Entropy of a five-state model with exclusions on the square lattice

Each site of the infinite square lattice is in one of the states a, b, c, d, e. Nearest neighbours may not form the pairs dd or ee, in either order. All allowed configurations have weight 1. Bound κ = lim Z^(1/N), where Z sums these weights on a rectangle of N sites with free boundaries. The entropy per site is ln κ.

Bounds are rounded outwards (lower ones down, upper ones up). Gaps and percentages come from the printed numbers.

Let λₙ and μₙ be the growth factors of Z per row on an open strip and on a cylinder, with rows of n sites. Building Z column by column instead uses a matrix S that is symmetric, because the weights are mirror symmetric. Rayleigh's principle for S, with half of a strip as trial vector, gives κ^(n−m) ≥ λₙ/λₘ for odd m < n, and tr Sⁿ gives κⁿ ≤ μₙ for even n (Calkin–Wilf).

Each growth factor is the top eigenvalue of a transfer matrix T. Rows equivalent under spatial symmetry, exchanging d with e, exchanging b with c or exchanging a with b form one class, as do those joined by a slash, which continue alike. Entry (i, j) sums the weights of all rows of class j that can follow one of class i. Rows that are forbidden, or that nothing can follow, are left out.

Strip of 1, on a, d: T = [3 2; 3 1], so λ₁ = 2 + √7 ≈ 4.6458.
Strip of 2, on aa/ab, ad, de: T = [9 12 2; 9 9 1; 9 6 1] has the characteristic factor x³ − 19x² − 33x + 27, so λ₂ ≈ 20.542. Closing it changes nothing, so μ₂ = λ₂.
Strip of 3, on aaa/aab/aba/abc, aad/abd, ada/adb, ade, dad, dae, ded: T = [27 36 18 12 6 6 2; 27 27 18 9 3 3 1; 27 36 9 6 6 6 1; 27 27 9 6 3 3 1; 27 18 18 6 3 0 1; 27 18 18 6 0 3 0; 27 18 9 6 3 0 1] maps (38, 32, 33, 28, 27, 27, 24) to (3480, 2922, 2991, 2541, 2469, 2445, 2172), so 2172/24 ≤ λ₃ ≤ 3480/38. Numerically, λ₃ ≈ 91.211.
Cylinder of 3, on aaa/aab/abc, aad/abd, ade: T = [27 54 18; 27 45 12; 27 36 9] has the characteristic factor x³ − 81x² − 513x + 729, so μ₃ ≈ 86.813.
Strip of 4, on aaaa/aaab/aaba/aabb/aabc/abab/abac/abba/abbc/abca, aaad/aabd/abad/abbd/abcd, aada/aadb/abda/abdb/abdc, aade/abde, adad/adbd, adae/adbe, adea/adeb, aded, daad/dabd, daae/dabe, dade, daed, dede: T = [81 108 108 36 36 36 18 12 18 18 12 12 2; 81 81 108 27 27 27 18 9 9 9 6 6 1; 81 108 81 27 27 27 9 6 18 18 9 9 1; 81 81 81 27 18 18 9 6 9 9 6 6 1; 81 81 81 18 27 18 9 6 9 9 6 3 1; 81 81 81 18 18 27 9 3 9 9 3 6 0; 81 108 54 18 18 18 9 6 18 18 6 6 1; 81 81 54 18 18 9 9 6 9 9 6 3 1; 81 54 108 18 18 18 18 6 9 0 0 6 0; 81 54 108 18 18 18 18 6 0 9 6 0 1; 81 54 81 18 18 9 9 6 0 9 6 0 1; 81 54 81 18 9 18 9 3 9 0 0 6 0; 81 54 54 18 18 0 9 6 0 9 6 0 1] maps (44, 37, 38, 32, 32, 32, 33, 28, 31, 31, 27, 27, 24) to (17862, 15009, 15321, 13026, 12945, 12837, 13269, 11343, 12597, 12621, 11010, 10902, 9696), so 12837/32 ≤ λ₄ ≤ 11010/27. Numerically, λ₄ ≈ 404.85.
Cylinder of 4, on aaaa/aaab/aabb/aabc/abab/abac, aaad/aabd/abad/abcd, aade/abde, adad/adbd, adae/adbe, aded, dede: T = [81 216 72 36 36 24 2; 81 189 54 27 27 15 1; 81 162 45 18 18 12 1; 81 162 36 27 18 12 1; 81 162 36 18 27 6 0; 81 135 36 18 9 12 1; 81 108 36 18 0 12 1] maps (51, 44, 38, 38, 37, 33, 29) to (19921, 17048, 14744, 14744, 14508, 12881, 11360), so 17048/44 ≤ μ₄ ≤ 14508/37. Numerically, μ₄ ≈ 388.69.

Each eigenvalue lies between a Rayleigh quotient and the largest ratio (Tv)ᵢ/vᵢ of a positive vector (Collatz–Wielandt), and what follows uses those enclosures unrounded, or the exact values. The table takes the best m, and gives the least gap so far in ln κ over the entropy, Δ ≈ 1.49 per site. The time at n = 5 includes finding μ₅.
n | m | κ ≥ | κ ≤ | gap/Δ | time
2 | 1 | 4.4217 | 4.5324 | 1.7% | <0.01 s
3 | 1 | 4.4309 | – | 1.5% | <0.01 s
4 | 3 | 4.4385 | 4.4402 | 0.026% | 0.02 s
5 | 3 | 4.4386 | – | 0.024% | 0.08 s
6 | 5 | 4.438704 | 4.438746 | 0.00064% | 0.6 s
7 | 5 | 4.438705 | – | 0.00062% | 0.5 s
8 | 7 | 4.4387055 | 4.4387070 | 2.3×10⁻⁵% | 19 s

Parity matters here: λ₃/λ₂ = 4.4401 exceeds κ and μ₃^(1/3) = 4.428 is below κ. In ln κ, the row n = 4 lies 0.0031% of Δ below the best lower bound and 0.023% above the best upper one, whereas the naive λ₄^(1/4) = 4.486 lies 0.71% above the upper.

Altogether 1.49036277 ≤ ln κ ≤ 1.49036312. Averaging each interaction independently, like Pauling, gives κ ≈ 5 × (23/25)² = 4.2320, whose logarithm lies 3.2% of Δ below the lower bound.